Two electrons in a box with a barrier, in one dimension

Two electrons (ħ = m = 1) move in the continuum between hard walls at x = ±4, in the potential v(x) = 2χ[0.75, 1.25], where χ is 1 on its interval and 0 elsewhere. They have the softened Coulomb repulsion w(r) = 2/√(r² + 0.25). E is the lowest singlet, and E′ the lowest triplet.

Bounds, including those on w, one-electron levels and Onsager's cost, are rounded outwards (lower ones down, upper ones up). Tabulated gaps come from the printed numbers.

The lowest one-electron levels are:
orbital | free wavenumber | energy to first order in v | certified at least
1 | (1/8)π | 0.077 + 0.213 | 0.167
2 | (1/4)π | 0.308 + 0.125 | 0.430
3 | (3/8)π | 0.694 + 0.042 | 0.732
4 | (1/2)π | 1.234 + 0.238 | 1.466
Dropping w gives E ≥ 2 × 0.167 = 0.334, and w ≥ w(8) ≥ 0.249 raises that to 0.583.

Onsager: w is positive definite, so the two electrons with countercharges 0.6 and 0.4 at −2 and 2.5 have energy ≥ 0, self-terms included. In place of their repulsion, v gains 0.6w(|x + 2|) + 0.4w(|x − 2.5|), at a cost of ½(2 + 0.6² + 0.4²)w(0) + 0.24w(4.5) ≤ 5.147. The new levels give E ≥ 2 × 1.412 − 5.147 = −2.323, worse than dropping w.

A preliminary trial state gives E ≤ 1.17. Bazley's inequality w ≥ P[P(w + c)⁻¹P]⁻¹P − c holds for any projection P and shift c > 0. If P keeps the orbital products with energy under the cutoff 1.17 + c, all others stay at or above 1.17, and a finite matrix gives the bound. For the orbitals (1,1) alone, ⟨w⟩ ≈ 1.982 would become 1/0.4385 − 0.7 ≈ 1.581 at c = 0.7. The cutoff 1.87 keeps seven singlets and gives 1.162. The best trial state's main configurations in the first eight orbitals have these uncertified weights.
orbitals | energy | in that matrix's lowest state | in the best trial state
(1,2) | 0.167 + 0.430 = 0.597 | 0.6327 | 0.6326
(1,1) | 2 × 0.167 = 0.334 | 0.1234 | 0.1229
(2,2) | 2 × 0.430 = 0.860 | 0.1152 | 0.1153
(1,3) | 0.167 + 0.732 = 0.899 | 0.0977 | 0.0971
(2,3) | 0.430 + 0.732 = 1.162 | 0.0274 | 0.0274
(1,4) | 0.167 + 1.466 = 1.633 | 0.0024 | 0.0023
(3,3) | 2 × 0.732 = 1.464 | 0.0012 | 0.0013
all others | – | under 0.0005 | 0.0011

Rayleigh–Ritz gives upper bounds, and gaps are relative to w's effect, 0.829.
c | cutoff | states | lower | upper | gap | time
0.7 | 1.87 | 7 | 1.1625 | 1.1652 | 0.33% | 60 ms
3 | 4.17 | 19 | 1.162973 | 1.163014 | 0.0049% | 70 ms
10 | 11.17 | 53 | 1.162980 | 1.163004 | 0.0029% | 80 ms
30 | 31.17 | 155 | 1.162980 | 1.163004 | 0.0029% | 0.13 s
So 1.162980 ≤ E ≤ 1.163004. Even without w, the enclosures of the orbital energies would leave a gap of 1.9×10⁻⁵. The trial state has ⟨w⟩ ≈ 0.516 and largest natural occupations 1.135, 0.859, 0.006, under 0.001.

The same method encloses the other state.
state | bound without w | main orbitals and weight | lower | upper | minus E
lowest triplet | 0.597 | (1,2), 90% | 1.164428 | 1.164452 | [0.001424, 0.001472]

Other repulsions give:
w | E | E′ − E
0.2/√(r² + 0.25) | [0.51967, 0.51971] | [0.14286, 0.14294]
0.5/√(r² + 0.25) | [0.71145, 0.71150] | [0.04271, 0.04280]
1/√(r² + 0.25) | [0.88840, 0.88844] | [0.00967, 0.00975]
3/√(r² + 0.25) | [1.41248, 1.41251] | [0.00030, 0.00036]